Building a superpotential for a power plus a logarithm, one function at a time

In the continuum in three dimensions, H = −∇² + V(r) (ħ = 1, mass ½), with V(r) = r + 15 ln r. Bound the lowest level E with ℓ = 3 and with ℓ = 6 by factorizing H. Errors are relative to the kinetic energy.

Bounds are rounded outwards (lower ones down, upper ones up). Errors come from the printed numbers, unless stated otherwise.

For ℓ = 3 and any φ(r), let A = d/dr − 4/r + φ. On reduced radial functions H = A†A + L, where L = V + φ′ + 8φ/r − φ², so E ≥ inf L (Barta), as A†A ≥ 0. If the solution of Au = 0 has a finite norm and energy, it gives the upper bound ⟨L⟩. Maximizing inf L is a convex problem. Of 32 candidate terms, each step adds the one that does best and can be rounded and proved in interval arithmetic, with near ties going to the shorter formula. A few of the others, picked by rank, are compared with it, using unrounded and uncertified optima. The tables give each step's bounds, L at a few radii, and the time to round and prove the lower bound. Errors are measured from the middle of the node count's interval.

1. Alone, a constant leaves an error of 11%. Using √(5 + r) instead would make it 1.1 times as large, and using 1/(5 + r) instead would make it 1.5 times as large. With φ = 3, L = 24/r − 9 + r + 15 ln r ≥ 14.57, tightest at r ≈ 1.5. Here u = r⁴ exp(−3r).
2. Adding 1/(2 + r) removes 99% of the error. That gain would be 99% as large with e^(−0.5r), 95% with r/(25 + r²) and under 1% with 1/r. With φ = 5.85 − 10.4375/(2 + r), L = 46.8/r − 34.2225 + r + 15 ln r − 83.5/(r(2 + r)) + 122.11875/(2 + r) − 98.50390625/(2 + r)² ≥ 15.5, tightest at r ≈ 0.86 and 1.7. Here u = r⁴ (2 + r)^(10.4375) exp(−5.85r).
3. Adding r e^(−2r) removes 81% of the error. That gain would be 98% as large with r/√(4 + r²), 46% with √(0.5 + r) and 7.3% with 1/r. With φ = 6.11 − 11.57/(2 + r) + 0.863r e^(−2r), L = 48.88/r − 37.3321 + r + 15 ln r − 92.56/(r(2 + r)) + 141.3854/(2 + r) − 122.2949/(2 + r)² + 7.767e^(−2r) − 12.27186r e^(−2r) + 19.96982r e^(−2r)/(2 + r) − 0.744769r²e^(−4r) ≥ 15.5107, tightest at r ≈ 1.7.
4. Adding r/√(4 + r²) removes 47% of the error. That gain would be 80% as large with √r. With φ = 6.6 − 12.54/(2 + r) + 0.758r e^(−2r) − 0.3408r/√(4 + r²), φ′ = 12.54/(2 + r)² + 0.758(1 − 2r)e^(−2r) − 1.3632/(4 + r²)^(3/2) and L ≥ 15.5119, tightest at r ≈ 1.2 and 2.0.
5. Adding r e^(−0.04r²) removes 63% of the error. That gain would be 93% as large with r e^(−0.2r). With φ = 7.8 − 14.76/(2 + r) + 0.237r e^(−2r) − 1.1r/√(4 + r²) − 0.0517r e^(−0.04r²), φ′ = 14.76/(2 + r)² + 0.237(1 − 2r)e^(−2r) − 4.4/(4 + r²)^(3/2) + 0.002068(2r² − 25)e^(−0.04r²) and L ≥ 15.51274, tightest at r ≈ 1.4 and 2.2.

A validated node count gives 15.51324032 < E < 15.51324034, with a kinetic energy near 8.26.
step | lower | error | upper | error | L(0.6) | L(1.1) | L(1.5) | L(2) | L(3) | time
1 | 14.57 | 11% | 15.74 | 2.7% | 23.94 | 15.35 | 14.58 | 15.40 | 18.48 | 10 ms
2 | 15.5 | 0.16% | 15.51337 | 0.0016% | 15.587 | 15.509 | 15.505 | 15.510 | 15.774 | 30 ms
3 | 15.5107 | 0.031% | 15.513255 | 0.00018% | 15.5122 | 15.5116 | 15.5108 | 15.5126 | 15.6127 | 60 ms
4 | 15.5119 | 0.016% | 15.5132437 | 0.000041% | 15.5125 | 15.5120 | 15.5130 | 15.5121 | 15.5660 | 0.1 s
5 | 15.51274 | 0.0061% | 15.51324091 | 7.0×10⁻⁶% | 15.52094 | 15.51315 | 15.51283 | 15.51288 | 15.5256 | 0.2 s

Refitting without one term multiplies the final unrounded error by 24 (a constant), 23 (1/(2 + r)), 1.2 (r e^(−2r)), 3.7 (r/√(4 + r²)) and 2.6 (r e^(−0.04r²)). At step 5 the dual optimum (uncertified), the lowest-energy distribution that these terms can't rule out, puts probabilities 0.1060, 0.6471 and 0.2469 at r ≈ 0.7819, 1.394 and 2.183. Its ⟨r⟩ ≈ 1.52 and ⟨V⟩ ≈ 7.25 compare with the true 1.52 and 7.25.

For ℓ = 6, L = V + φ′ + 14φ/r − φ².

1. Alone, √(10 + r) leaves an error of 5.2%. Using a constant instead would make it 1.3 times as large, and using 1/(10 + r) instead would make it 1.8 times as large. With φ = 0.84√(10 + r), L = −7.056 + 0.2944r + 11.76√(10 + r)/r + 15 ln r + 0.42/√(10 + r) ≥ 24.15, tightest at r ≈ 2.4. Here u = r⁷ exp(−0.56(10 + r)^(3/2)).
2. Adding r/√(25 + r²) removes 95% of the error. That gain would be 99% as large with r e^(−0.1r). With φ = 0.42√(10 + r) + 3.34r/√(25 + r²), L = −1.764 + 0.8236r + 5.88√(10 + r)/r + 15 ln r − 2.8056r√(10 + r)/√(25 + r²) + 0.21/√(10 + r) + 50.1/√(25 + r²) − 11.1556r²/(25 + r²) − 3.34r²/(25 + r²)^(3/2) ≥ 24.586, tightest at r ≈ 2.2 and 3.7. Here u = r⁷ exp(−0.28(10 + r)^(3/2) − 3.34√(25 + r²)).
3. Adding r/(0.25 + r²) removes 87% of the error. That gain would be 95% as large with 1/(0.5 + r). With φ = 0.63√(10 + r) + 2.38r/√(25 + r²) − 0.8419r/(0.25 + r²), φ′ = 0.315/√(10 + r) + 59.5/(25 + r²)^(3/2) + 3.3676(1 + 2r)(2r − 1)/(1 + 4r²)² and L ≥ 24.6049, tightest at r ≈ 1.8 and 2.8.

A validated node count gives 24.6077739 < E < 24.6077740, with a kinetic energy near 8.75.
step | lower | error | upper | error | L(1) | L(1.9) | L(2.5) | L(3) | L(4) | time
1 | 24.15 | 5.2% | 24.681 | 0.84% | 32.37 | 24.60 | 24.17 | 24.56 | 26.03 | 10 ms
2 | 24.586 | 0.25% | 24.60841 | 0.0073% | 26.171 | 24.607 | 24.590 | 24.594 | 24.591 | 30 ms
3 | 24.6049 | 0.033% | 24.607793 | 0.00022% | 24.761 | 24.6050 | 24.6054 | 24.6058 | 24.6580 | 70 ms

At step 3 the dual optimum (uncertified), the lowest-energy distribution that these terms can't rule out, puts probabilities 0.36 and 0.64 at r ≈ 1.82 and 2.87. Its ⟨r⟩ ≈ 2.49 and ⟨V⟩ ≈ 15.8 compare with the true 2.50 and 15.9.

These factorizations alone put the excitation energy between 9.0916 and 9.0951.